Magnetization steps of spins 3/2 on a ring of 11 with third-neighbour bonds

All 11 sites have spin s = 3/2. H = Σ J Sᵢ·Sⱼ over 22 bonds:
J = 1 on the path 1–2–…–11, 1–4, 1–9, 1–11, 2–5, 2–10, 3–6, 3–11, 4–7, 5–8, 6–9, 7–10, 8–11
Bound the lowest energy E(S) of each total spin. With M the total Sᶻ, which M are provably the ground state's in H − hM?

Bounds on E(S) are rounded outwards (lower ones down, upper ones up), and the largest ε is rounded up. Gaps, steps and percentages come from the printed numbers.

The polarized state has E(33/2) = 22×2.25 = 49.5. A magnon Σ uᵢS⁻ᵢ lowers this by ε if εuᵢ = Σⱼ J sⱼ(uᵢ − uⱼ). Here Σⱼ J sⱼ is 6 on every site, which leads to ε(ε⁵ − 33ε⁴ + (1683/4)ε³ − (10395/4)ε² + (31185/4)ε − 291357/32)² = 0. The largest ε is just under 10.8431 (2-fold). With each spin split into 2s spins 1/2, magnons are bosons whose hard cores and SᶻSᶻ repulsion (J > 0) only raise the energy, so E(33/2 − k) ≥ 49.5 − 10.8431k, and ε is the saturation field.

For S = 11/2, split H − 4M into solvable pieces and their symmetry images, whose minima add up to a lower bound. S(A) sums the spins on the sites A, and a ⊗ b → c gives the sizes of two spins and of their sum. M′ is a piece's own M:
  0.5 S(1,3)·S(4,11) − M′ is least at 3 ⊗ 3 → 1: 0.5×(−11) − 1×1 = −6.5 [11 images]
Bonds in several pieces get their full J: 2×0.5 = 1 on 1–2, 1–4 (and bonds equivalent by symmetry). The pieces' fields total 4×1 = 4 on every site. The sum is −11×6.5 = −71.5, so at M = S, E(S) ≥ −71.5 + 4S.

A moment bound minimizes ⟨H⟩ requiring only ⟨O†O⟩ ≥ 0 for spin polynomials O of a given degree (at degree 3, scalars and vectors on connected sites), and that S² acts as S(S+1) in the moments used. From degree 2 it also uses two facts about a sector's lowest state: ⟨[H, Sᵢ·Sⱼ×Sₖ]⟩ = 0, and ⟨[O, [H, O]]⟩ ≥ 0 for O = Σ c Sᵢ·Sⱼ. At S = 11/2 the sizes are 5 (<0.1 s), 95 (0.1 s) and 843 (2 s) moments. Certified bounds on E(S), with the pieces retuned for each S:
S | multiplets | magnons ≥ | pieces ≥ | degree 1 ≥ | degree 2 ≥ | degree 3 ≥ | trial ≤
31/2 | 10 | 38.656 | 37.500 | 17.441 | 38.306 | 38.656 | 38.657
29/2 | 55 | 27.813 | 25.500 | 7.255 | 27.802 | 28.155 | 28.428
27/2 | 220 | 16.970 | 14.000 | −2.274 | 17.969 | 18.405 | 18.824
25/2 | 704 | 6.127 | 4.000 | −11.145 | 8.804 | 9.320 | 9.853
23/2 | 1892 | −4.716 | −6.000 | −19.360 | 0.308 | 0.893 | 1.520
21/2 | 4400 | −15.559 | −15.000 | −26.917 | −7.519 | −6.876 | −6.173
19/2 | 9020 | −26.402 | −23.000 | −33.817 | −14.676 | −13.986 | −13.222
17/2 | 16,500 | −37.245 | −31.000 | −40.060 | −21.162 | −20.436 | −19.626
15/2 | 27,148 | −48.088 | −37.500 | −45.646 | −26.972 | −26.221 | −25.383
13/2 | 40,348 | −58.931 | −43.500 | −50.574 | −32.092 | −31.339 | −30.490
11/2 | 54,220 | −69.775 | −49.500 | −54.846 | −36.512 | −35.781 | −34.949
9/2 | 65,680 | −80.618 | −53.500 | −58.460 | −40.235 | −39.544 | −38.758
7/2 | 71,060 | −91.461 | −57.500 | −61.418 | −43.266 | −42.620 | −41.919
5/2 | 67,232 | −102.304 | −57.750 | −63.718 | −45.610 | −45.000 | −44.430
3/2 | 52,844 | −113.147 | −57.750 | −65.360 | −47.265 | −46.681 | −46.294
1/2 | 29,150 | −123.990 | −57.750 | −66.346 | −48.231 | −47.606 | −47.512

Relative to the spectrum's width, about 49.5 + 47.512 = 97.012, the worst gaps to the trial energies are 79% for magnons (at S = 1/2), 16% for pieces (at S = 7/2), 22% for degree 1 (at S = 31/2), 1.7% for degree 2 (at S = 13/2) and 0.88% for degree 3 (at S = 13/2).

M = S is lowest wherever its trial energy − hS is below the lower bound − hS′ of every other spin S′. That proves these steps below saturation:
  M = 1/2 between h = 0 and −46.681 + 47.512 = 0.831
  M = 29/2 between h = 28.428 − 18.405 = 10.023 and 38.656 − 28.428 = 10.228
  M = 31/2 between h = 38.657 − 28.155 = 10.502 and 49.5 − 38.657 = 10.843
The widest of these, at 1/33 of the full M, spans 7.7% of the saturation field. The table leaves M = 3/2, 5/2, 7/2, 9/2, 11/2, 13/2, 15/2, 17/2, 19/2, 21/2, 23/2, 25/2 and 27/2 undecided.